Bose–Hubbard model on the four-dimensional hypercubic lattice at filling 1/3

Each site of the infinite four-dimensional hypercubic lattice holds any number of bosons, n = b†b. A site has 8 neighbours.
H = −Σ_⟨ij⟩ K_ij + Σ u_i, with K_ij = b_i†b_j + h.c. and u = 3n(n − 1).
Bound e, the lowest energy per site at mean density ⟨n⟩ = 1/3.

Bounds are rounded outwards (lower ones down, upper ones up). Gaps come from the printed numbers.

Anderson's bound writes H as a sum of overlapping cluster Hamiltonians h, each at least its lowest level. A chemical potential handles the density: replacing u by v = u + 8n shifts e by 8/3. Each h conserves N = Σ n, so small N can be diagonalized (levels at or near the minimum are rounded down, to certified floors). For the tail of large N, h is bounded by a sum of one-site floors, since ±K_ij ≤ n_i + n_j.
A bond has h = −K₁₂ + (1/8)(v₁ + v₂). On |1, 1⟩, |2, 0⟩ (symmetrized) it is [2, −2; −2, 11/4]. For N = 0…2 the lowest levels are 0, −0.0001, 0.34. For whole n the floor is 0.375n² − 0.375n ≥ 0 on each end, so h ≥ 0 for all N. So e ≥ −8/3 + 4 × (−0.0001) ≥ −2.668.

For the star of bonds around a site, let h be 0.54u + 3.4n at the centre, plus the mean of 0.46u + 3.39n − 4K over its 8 neighbours. For N = 0…6 the lowest levels are 0, −0.141, −0.215, −0.2316, −0.196, −0.111, 0.022, and none is below 0.199 from there to N = 12. For whole n the floor is 1.62n² − 2.22n ≥ 0.27n − 0.87 on the centre and 0.1725n² − 0.24875n ≥ 0.27n − 0.3475 on each of 8 tips, so h ≥ 0.27N − 3.65, which is at least −0.14 from N = 13 on. The stars add up to H with u replaced by u + 6.79n, so e ≥ −679/300 − 0.2316 ≥ −2.495.

Trial states bound e from above. The best Gutzwiller product of one-site states that was found has probabilities P(0), P(1), … ≈ 0.697, 0.274, 0.028, 0.001, <0.001, … with |⟨b⟩| = 0.57. From its unrounded amplitudes, on-site energy 0.189 and hopping −2.606 give e ≤ −2.417. Products of clusters of 2 sites, holding 1/8 of the bonds, give −2.418. Those of 4 sites, holding 1/4 of the bonds, give −2.418.

In the table, a cluster's bonds first have equal weights within a class, each with its share of its ends. Then each u, n and bond gets its own weight. The chemical potential is optimized for every entry. Sectors up to the listed N are certified one by one, on symmetric states, which hold the lowest level by Perron–Frobenius. Gaps from the reweighted bounds to −2.418 are relative to T = 2.61, the size of the hopping energy in the cluster product.
clusters | sites | N ≤ | states in the largest sector | e ≥ (equal) | e ≥ (reweighted) | gap | seconds
bonds | 2 | 24 | 13 | −2.667 | −2.667 | 9.5% | 0.09
4-rings | 4 | 5 | 10 | −2.567 | −2.567 | 5.7% | 0.04
stars | 9 | 12 | 258 | −2.496 | −2.495 | 3.0% | 0.6

For the stars, leaving the weights of n or of u unoptimized gives −2.495 or −2.496. With all weights free, also making equivalent sites agree on every P(n) up to n = 4 adds nothing visible. At the reweighted optimum (−2.495) the 9-site cluster has N = 3, and P(n) ≈ 0.689, 0.290, 0.021, <0.001, … on a site of degree 8, against 0.697, 0.274, 0.028, 0.001, <0.001, … in the cluster product. Thus −2.495 ≤ e ≤ −2.418.

With the hopping scaled by s, using reweighted stars:
s | e ≥ | Gutzwiller e ≤ | its largest |⟨b⟩|
1/4 | −0.567 | −0.524 | 0.54
1/2 | −1.194 | −1.132 | 0.56
3/4 | −1.841 | −1.769 | 0.57
5/4 | −3.154 | −3.071 | 0.57
3/2 | −3.815 | −3.728 | 0.57
2 | −5.140 | −5.049 | 0.58
As e is concave in s, the true hopping energy at s = 1 is at least (−5.14 + 2.418)/1 = −2.722 and at most (−2.418 + 0.567)/0.75 = −2.468.